Inner projections for two particles in a three-dimensional trap, with dipolar repulsion

Two particles in ℝ³ have H = ½(p₁² + p₂² + r₁² + r₂²) + V in oscillator units, with V = 20/r³ at distance r. E is the second level with relative angular momentum 2 (as for bosons) and an unexcited centre of mass.

Bounds are rounded outwards (lower ones down, upper ones up). Gaps come from the printed numbers.

Write the state as f(r) times the free r² exp(−r²/4). On f, H = 5 + K + V, and means ⟨…⟩ have the weight r⁶ exp(−r²/2). Here Krᵏ = k rᵏ − k(k + 5) rᵏ⁻², so Kr = −6/r + r, Kr² = −14 + 2r² and Kr³ = −24r + 3r³. Its levels are 0, 2, 4, 6, … ⟨Krᵏ⟩ = 0 and ⟨r⟩ = μ = (16/5)√(2/π) ≈ 2.553231 give ⟨r⁻¹⟩ = (1/6)μ, ⟨r²⟩ = 7, ⟨r³⟩ = 8μ, ⟨r⁴⟩ = 63, ⟨r⁵⟩ = 80μ, ⟨r⁶⟩ = 693, ⟨r⁷⟩ = 960μ, ⟨r⁸⟩ = 9009 and ⟨r⁹⟩ = 13440μ.

Schwarz's inequality gives V ≥ |g⟩⟨g|/⟨g²/V⟩ for any g. Choosing g = (K − ε)f makes this weaker repulsion solvable: it lifts as many of K's levels above ε as the quadratic form G = ⟨fg⟩ + ⟨g²/V⟩ has negative directions. Try f = 1 − (1/7)r², with Kf = 2 − (2/7)r² and 1/V = r³/20:
⟨f²⟩ = ⟨1 − (2/7)r² + (1/49)r⁴⟩ = 1 − 2 + 9/7 = 2/7
⟨r³f²⟩ = ⟨r³ − (2/7)r⁵ + (1/49)r⁷⟩ = 8μ − (160/7)μ + (960/49)μ = (232/49)μ.
So G ≈ 0.60444(ε − 2)² − 0.28571(ε − 2), negative from 2.000 to 2.473. Hence E − 5 ≥ 2.472.

At ε = 3.36, one of two levels must be lifted:
f = 0.00696 − 0.515r + r² − 0.26r³
g = 3.09/r − 14.0233856 + 7.4554r − 1.36r² + 0.0936r³
⟨fg⟩ ≈ −1.22886
⟨g²/V⟩ ≈ 1.22846.
G ≈ −0.00040 < 0, so E − 5 ≥ 3.36. Bazley's projection on 2, 3, 4, 8 and 16 of K's eigenfunctions gives 2.890, 3.301, 3.3510, 3.36080 and 3.360894.

Building f from the first n of 1, r, r², …, with Rayleigh–Ritz in the same, encloses E − 5. Gaps are relative to V's shift of this level, about 1.36.
n | lower | upper | gap | time
3 | 3.14 | 3.56 | 31% | 10 ms
4 | 3.36077 | 3.36106 | 0.021% | 10 ms
6 | 3.360935 | 3.360975 | 0.0029% | 20 ms
8 | 3.3609613 | 3.3609712 | 0.00073% | 30 ms
12 | 3.36096457 | 3.36096499 | 3.1×10⁻⁵% | 60 ms
16 | 3.3609649197 | 3.3609649277 | 5.9×10⁻⁷% | 90 ms
So 8.3609649197 ≤ E ≤ 8.3609649277.